Delsarte–Yudin and Cohn–Woo three-point bounds for 26 particles on the sphere S⁶ with the Riesz repulsion 1/r⁶

N = 26 classical particles lie on the unit sphere in ℝ⁷, and r is the chord between two. The energy E sums 1/r⁶ over all 325 pairs, and E₀ is its minimum.

Bounds are rounded outwards (lower ones down, upper ones up). The percentages that pairs and triples leave or close come from the printed bounds.

With t = x·y = 1 − r²/2, a pair has f(t) = 1/(2 − 2t)³. The zonal polynomials of S⁶ are P₁ = t, P₂ = (7t² − 1)/6, P₃ = (3t³ − t)/2, P₄ = (33t⁴ − 18t² + 1)/16, … By the addition theorem, each structure factor S_k = 1 + (1/13) Σ_pairs P_k(t) is a sum of squares. For h = Σ c_k P_k,
E = 338 c₀ − 13 h(1) + Σ_pairs (f − h) + 13 Σ_(k≥1) c_k S_k,
so E₀ ≥ 338 c₀ − 13 h(1) if h ≤ f and c₁, c₂, … ≥ 0.

Where should h touch f? The uniform moments are ⟨t^j⟩ = 0, 1/7, 0, 1/21, … If S₁ to S_m vanished, a particle's 25 partners would have Σ t^j = 26⟨t^j⟩ − 1 = −1, 19/7, −1, 5/21, … up to j = m. Rule m, the Gauss or Radau quadrature for these sums, puts w partners at each root t of a polynomial. As f's derivatives are nonnegative, its Hermite interpolant there is an h ≤ f. Each has c_k ≥ 0, and proves E₀ ≥ 13 Σ w f. The last column is the rule's own 1 + Σ w P_(m+1)(t), which no real configuration can make negative. All entries are calculated from the unrounded t and w.
m | polynomial | t (w) | f(t) | lower bound | S_(m+1)
1 | 25t + 1 | −1/25 (25) | 0.1111 | 36.1 | −3.1
2 | (t + 1)(14t − 1) | −1 (2.6), 1/14 (22.4) | 0.01563, 0.1561 | 45.99 | −2.4
3 | 21t² + 7t − 2 | −0.517 (7.99), 0.184 (17.01) | 0.03578, 0.2301 | 54.61 | 0.73
At m = 4 the rule needs w = −1.9 at t = −1. Rule 3 has S₅ = 2.1, S₆ = 1.1, S₇ = 0.32, S₈ = 1.1, S₉ = 1.2, and nothing negative up to k = 16, so by duality those degrees add nothing.

For an explicit h of degree 3, round the nodes to −0.5, −0.5, 0.2, 0.2 (doubled where h is tangent). Calculated unrounded and shown to 4 decimals, f's divided differences are
order 0: 0.037, 0.037, 0.2441, 0.2441
order 1: 0.0741, 0.2959, 0.9155
order 2: 0.3168, 0.8852
order 3: 0.812
h = 0.037 + 0.0741(t + 0.5) + 0.3168(t + 0.5)² + 0.812(t + 0.5)²(t − 0.2)
= 0.1127 + 0.4315t + 0.9664t² + 0.812t³
= 0.2507 + 0.7022 P₁ + 0.8284 P₂ + 0.5413 P₃.
Here f − h = (t + 0.5)²(t − 0.2)² f⁽⁴⁾(ξ)/24 ≥ 0, h(1) = 2.3226 and E₀ ≥ 54.5.

Could real particles follow rule 3? Call its shells A, B. The polynomials ℓ_a = Σ ℓ_ak P_k that are 1 on shell a and 0 on the others are 0.2624 − 1.4256 P₁, 0.7376 + 1.4256 P₁. Sums of their products would be uniform averages, so a pair in shell c, at t, would carry 26 Σ ℓ_ak ℓ_bk P_k(t)/n_k − ℓ_a(1)δ_bc − ℓ_b(1)δ_ac triangles with the other sides a and b, where n_k = 1, 7 counts harmonics. The table uses the unrounded t and ℓ.
ab on c | Gram determinant | count
AA on A | −0.08 | 0.211
AB on A | 0.529 | 6.775
BB on A | 0.629 | 10.24
AA on B | 0.529 | 3.18
AB on B | 0.629 | 4.806
BB on B | 0.911 | 11.208
The count is positive, although a negative determinant forbids the triangle, for AA on A. About one particle, each of its B partners would see others at azimuthal cosines −0.571 (×4.806), 0.155 (×11.208), so (from the unrounded values) their structure factors on S⁵ would start 0, 0, 0.24, 1.03, 2.01, 0.8.

For three distinct particles x, y, z let u = x·y, v = x·z, p = y·z − uv and q = (1 − u²)(1 − v²). The zonal polynomials of the azimuths about x become Q₀ = 1, Q₁ = p, Q₂ = (6p² − q)/5, Q₃ = (8p³ − 3pq)/5, Q₄ = (80p⁴ − 48p²q + 3q²)/35, Q₅ = (24p⁵ − 20p³q + 3pq²)/7, … Averaged over triples, M_k[i, j] = 24⟨u^i v^j Q_k⟩ + ⟨u^(i+j) (1 − u²)^k⟩ is positive semidefinite, by the same addition theorem, and the Gram determinant requires q ≥ p². A semidefinite program adds this up to total degree D, and interval arithmetic verifies its bound.
D | moments | nearest shells t (w) with w > 0.06, uncertified | lower bound | seconds
6 | 22 | −0.52 (8), 0.18 (17) | no gain | 0.2
8 | 40 | −0.52 (8), 0.18 (17) | no gain | 0.3
10 | 66 | −0.65 (0.2), −0.51 (7.8), −0.11 (0.1), 0.19 (16.9) | 54.66 | 1.2
12 | 101 | −0.65 (0.2), −0.51 (7.7), −0.28 (0.1), 0.01 (0.1), 0.19 (16.9) | no gain | 3.3
14 | 146 | −0.54 (3.3), −0.49 (4.6), −0.17 (0.1), 0.19 (16.9) | 54.67 | 8.9
16 | 203 | −0.58 (0.8), −0.51 (7), −0.35 (0.2), 0.09 (0.1), 0.19 (16.8) | no gain | 22

The best of 1000 numerical descents has, numerically, 4 kinds of site (12 + 9 + 4 + 1), with t from −0.581 to 0.318. Its verified energy gives 54.67 ≤ E₀ ≤ 55.74. Pairs alone leave 2.0% of the upper bound. Triples close 0% of that at D = 6, 0% at D = 8, 4.4% at D = 10, 4.4% at D = 12, 5.3% at D = 14 and 5.3% at D = 16, leaving 1.9%.

At D = 10 the gain over pairs (uncertified) falls to under 1% without q ≥ p², 80% without M₀, 29% without M₁ and under 1% without M₂. It stays above 95% without any one of M₃, M₄ and M₅. At D = 16, S₁ to S₅ are 0, 0, 0.0026, 0.74, 2.1 in the relaxed optimum (where 0 means under 10⁻⁴) and 5.3×10⁻⁵, 0.00047, 0.028, 0.82, 2.0 in the trial. On the trial, the certificate's slack comes from penalized triangles (56%), M₂ (24%), M₃ (11%), M₀ (7%) and smaller terms (2%). No pair's slack can exceed the gap, so interval bounds on it show that a ground state has every r ≥ 0.55.